Is there a complete gap above band 2 of a hexagonal lattice with plane group p6?

An atom in the infinite continuum has H = −∇² + V with

V = 4 [cos x + cos y + cos(x − y)] − 2.5 [cos(4x − y) + cos(3x − 4y) + cos(x + 3y)].

The coordinates are the phases bᵢ·r of the cell's reciprocal basis, so ∇² = ∂x² + ∂x∂y + ∂y², with energies in units of ħ²b₁²/2m. Reciprocal vectors G = (h, j) have integer entries, and |G|² = h² + hj + j². Bound Δ = min E₃(k) − max E₂(k), over the whole Brillouin zone of the primitive cell.

Bounds are rounded outwards (lower ones down, upper ones up), and squared distances are rounded up. Percentages and bounds on Δ come from the printed numbers, unless marked “before rounding” or “by slope”.

Term by term V ≥ −(4×3 + 2.5×3) = −19.5, and subdividing the cell proves V ≥ v = −12.2. Treated as separate oscillators (uncertified), the wells give no gap above band 2, to the digits shown.

well at (in units of π) | per primitive cell | V | curvatures κ | quanta √(2κ) | lowest level
(1.09, 0.32) | 6 | −12.1 | 48.0, 53.7 | 9.80, 10.4 | −2.0
(0.17, 0.66) | 6 | −5.4 | 43.9, 45.6 | 9.37, 9.55 | 4.1
(0, 0) | 1 | 4.5 | 42.8, 42.8 | 9.25, 9.25 | 13.8

Symmetry and time reversal leave 1/6 of the zone, a triangle with corners Γ = (0, 0), K′ = (2/3, −1/3) and K = (1/3, 1/3), where |k|² ≤ 1/3. Plane waves up to a cutoff give upper bounds. On the rest H(k) ≥ d(G) = (|G| − |k|max)² − 12.2. If every d exceeds −3.8, subtracting Σ V|G⟩⟨G|V/(d + 3.8) over them (Schur) gives a lower matrix, whose levels below −3.8 are lower bounds at every k. Where a coarse search puts the edges, the two matrices give:

G² up to | waves | least d | E₂ at Γ | E₃ at (4/15, 4/15)
3 | 13 | (√4 − 0.577)² − 12.2 ≈ −10.2 | ≤ −2.999, no lower bound | ≤ −1.828, no lower bound
4 | 19 | (√7 − 0.577)² − 12.2 ≈ −7.9 | ≤ −3.547, no lower bound | ≤ −2.173, no lower bound
13 | 55 | (√16 − 0.577)² − 12.2 ≈ −0.5 | [−5.517, −4.108] | [−4.845, −3.489]
27 | 97 | (√28 − 0.577)² − 12.2 ≈ 10.0 | [−4.544, −4.489] | [−3.946, −3.803]
49 | 187 | (√52 − 0.577)² − 12.2 ≈ 31.8 | [−4.5191, −4.5166] | [−3.8785, −3.8758]
81 | 301 | (√84 − 0.577)² − 12.2 ≈ 61.6 | [−4.518275, −4.518245] | [−3.877767, −3.877726]

With 301 waves, the symmetry points and corners show that Δ ≤ −3.877 + 4.519 = 0.642:

k | levels for V = 0 | lower bands, roughly | E₂ | E₃
Γ | 0, 1 (×6) | −4.79 | [−4.519, −4.518] | [−3.877, −3.876]
M = (1/2, 0) | 1/4 (×2), 3/4 (×2) | −4.72 | [−4.636, −4.635] | [−3.878, −3.877]
K′ | 1/3 (×3) | −4.68 | [−4.680, −4.679] | [−3.878, −3.877]

In between, use that H(k) − |k|² is affine in k. Cut the domain into six cells and freeze the two lowest states of each centre. Their top Ritz value is at least E₂ and convex in k, so the corners prove E₂ ≤ −4.498:

corners | top Ritz value there
Γ, (1/6, −1/12), (1/12, 1/12) | −4.504, −4.524, −4.524
(1/12, 1/12), (1/6, −1/12), (1/6, 1/6) | −4.533, −4.508, −4.558
(1/6, −1/12), (1/3, −1/6), (1/6, 1/6) | −4.522, −4.557, −4.532
(1/6, 1/6), (1/3, −1/6), (1/3, 1/12) | −4.556, −4.533, −4.604
(1/6, 1/6), (1/3, 1/12), K | −4.567, −4.601, −4.648
(1/3, −1/6), K′, K | −4.539, −4.588, −4.498

For E₃, cut the domain afresh, and in each cell add to the lower matrix a large multiple of the projector on the centre's two lowest states. That has rank two, so the least eigenvalue μ is still at most E₃. For any point c, μ − |k − c|² is concave in k, so its least value at the corners bounds the whole cell. With rounded entries this gives E₃ ≥ −3.930:

corners | μ there | c | squared distance to c | least difference
Γ, (1/3, −1/6), (1/6, 1/6) | −3.914, −3.889, −3.894 | (0.12, 0.01) | 0.016, 0.040, 0.035 | −3.930
(1/6, 1/6), (1/3, −1/6), (1/3, 1/12) | −3.896, −3.910, −3.881 | (0.26, −0.03) | 0.030, 0.015, 0.027 | −3.926
(1/6, 1/6), (1/3, 1/12), K | −3.881, −3.887, −3.891 | (0.27, 0.25) | 0.027, 0.022, 0.017 | −3.909
(1/3, −1/6), (1/2, 0), (1/3, 1/12) | −3.905, −3.879, −3.888 | (0.38, −0.1) | 0.010, 0.037, 0.028 | −3.916
(1/3, −1/6), K′, (1/2, 0) | −3.888, −3.892, −3.902 | (0.51, −0.15) | 0.035, 0.030, 0.022 | −3.924
(1/3, 1/12), (1/2, 0), K | −3.881, −3.893, −3.898 | (0.41, 0.18) | 0.023, 0.025, 0.018 | −3.918

Conversely, E₂ ≥ −4.518275 at Γ and E₃ ≤ −3.87782 at K, so Δ ≤ 0.640455. The slack is the distance to that, as a share of its size. Now bisect the worst cell repeatedly, each half keeping its parent's bound if that is better. Here the corner values and distances aren't rounded. For comparison, the last column uses only that √(E + 12.2) has slope at most 1 in k, with at least as many cells.

cells | max E₂ ≤ | min E₃ ≥ | Δ ≥ | slack | time | Δ ≥, by slope
1 + 1 | −4.364 | −4.067 | 0.297 | 54% | 70 ms | −3.041
6 + 6 | −4.498 | −3.929 | 0.569 | 11% | 0.5 s | −1.256
24 + 24 | −4.518 | −3.891 | 0.627 | 2.1% | 2.1 s | −0.321
24 + 100 | −4.5182 | −3.8805 | 0.6377 | 0.43% | 6.5 s | 0.170
24 + 400 | −4.51823 | −3.87840 | 0.63983 | 0.098% | 25 s | 0.429
24 + 1600 | −4.51823 | −3.87791 | 0.64032 | 0.021% | 93 s | 0.553

So 0.64032 ≤ Δ ≤ 0.640455, and the gap is complete. Before rounding, the cutoff's uncertainty in the two levels behind the upper bound makes up 67% of this interval. Discarding the cells whose bounds rule them out puts the maximum within 0.019 of Γ, up to symmetry.

The same proof at other depths gives:

V scaled by | max E₂ | min E₃ | Δ
0.25 | [−0.119, −0.118] | [0.204, 0.207] | [0.322, 0.326]
0.5 | [−1.430, −1.429] | [−0.841, −0.838] | [0.588, 0.592]
0.75 | [−2.903, −2.902] | [−2.238, −2.236] | [0.664, 0.667]
1 | [−4.518275, −4.51823] | [−3.87791, −3.87782] | [0.64032, 0.640455]